A two-dimensional donor in a magnetic field, with a flux line: moment bounds

In effective atomic units H = ½(p + A)² − 1/r in the continuum plane, with A_φ = 5r + 0.25/r and no spin. Enclose E, the lowest level that goes as e^(imφ) with m = −1 and vanishes at the origin.

Bounds are rounded outwards (lower ones down, upper ones up). Gaps and percentages come from the printed numbers.

The radial potential is (9/32)/r² − 1/r − 3.75 + 12.5r². Without the charge, the lowest radial function is g = r^(3/4) exp(−2.5r²), at 5. Write E = 5 − b. Then b > 0, and dropping the r² term gives b ≤ 9.07.

The true radial function ψ is positive, so μⱼ = ∫rʲgψ dr are moments of a positive measure. Testing the equation against rʲg gives (b + 5j)μⱼ₊₁ = μⱼ + ½j(j + 3/2)μⱼ₋₁. From μ₀ = 1,
  μ₁ = 1/b
  μ₂ = (μ₁ + (5/4)μ₀)/(b + 5) = (4 + 5b)/[4b(5 + b)]
  μ₃ = (μ₂ + (7/2)μ₁)/(b + 10) = (74 + 19b)/[4b(5 + b)(10 + b)]
  μ₄ = (μ₃ + (27/4)μ₂)/(b + 15) = (1376 + 1534b + 135b²)/[16b(5 + b)(10 + b)(15 + b)]
  μ₅ = (μ₄ + 11μ₃)/(b + 20) = (50216 + 17330b + 971b²)/[16b(5 + b)(10 + b)(15 + b)(20 + b)]
  μ₆ = (μ₅ + (65/4)μ₄)/(b + 25) = (1989664 + 2152960b + 279094b² + 8775b³)/[64b(5 + b)(10 + b)(15 + b)(20 + b)(25 + b)]

So every Hankel determinant of the moments is positive. Each is cleared of positive factors here, and solved within the interval left so far.
  μ₀μ₂ − μ₁²: −4 + b² > 0, so b ≥ 2.0000.
  μ₁μ₃ − μ₂²: 1320 + 260b − 214b² − 25b³ > 0, so b ≤ 2.6790.
  3×3, from μ₀ to μ₄: 152000 − 324000b − 243200b² + 31400b³ + 39240b⁴ + 6218b⁵ + 275b⁶ > 0, so b ≥ 2.2782.
  3×3, from μ₁ to μ₅: 1599568000 + 1071536000b − 23773600b² − 160181200b³ − 48922840b⁴ − 6377108b⁵ − 380640b⁶ − 8425b⁷ > 0, so b ≤ 2.3295.

To illustrate, take b a little off the final result. At b = 2.29, μ₁ to μ₆ are 0.436681, 0.231369, 0.143186, 0.0986077, 0.0750853 and 0.0614680, and the matrix from μ₀ has pivots 1.00, 0.0407, 0.00140 and −0.0060. At b = 2.33, μ₁ to μ₅ are 0.429185, 0.229084, 0.140408, 0.0973297 and 0.0735252, and the matrix from μ₁ has pivots 0.429, 0.0181 and −4.6e-5. So both are excluded.

Exact root isolation continues this, with abs(b) taken at the last upper bound:
last moment | degree in b | b ≥ | b ≤ | gap/abs(b) | seconds
μ₂ | 2 | 2.0 | 9.1 | 3.1 | <0.001
μ₃ | 3 | 2.00 | 2.68 | 0.29 | 0.001
μ₄ | 6 | 2.27 | 2.68 | 0.18 | 0.003
μ₅ | 7 | 2.278 | 2.330 | 0.023 | 0.003
μ₆ | 12 | 2.306 | 2.330 | 0.010 | 0.006
μ₇ | 14 | 2.3061 | 2.3103 | 0.0018 | 0.006
μ₈ | 20 | 2.3086 | 2.3103 | 7.4e-4 | 0.02
μ₉ | 22 | 2.30863 | 2.30896 | 1.4e-4 | 0.02
μ₁₀ | 30 | 2.30883 | 2.30896 | 5.6e-5 | 0.04
μ₁₁ | 33 | 2.308835 | 2.308861 | 1.1e-5 | 0.05
μ₁₂ | 42 | 2.3088517 | 2.3088608 | 3.9e-6 | 0.1
μ₁₃ | 45 | 2.3088517 | 2.3088538 | 9.1e-7 | 0.1
So 2.6911462 ≤ E ≤ 2.6911483. First-order theory gives b ≈ √5·Γ(5/4)/Γ(7/4) ≈ 2.205, which understates the binding by 4.5%.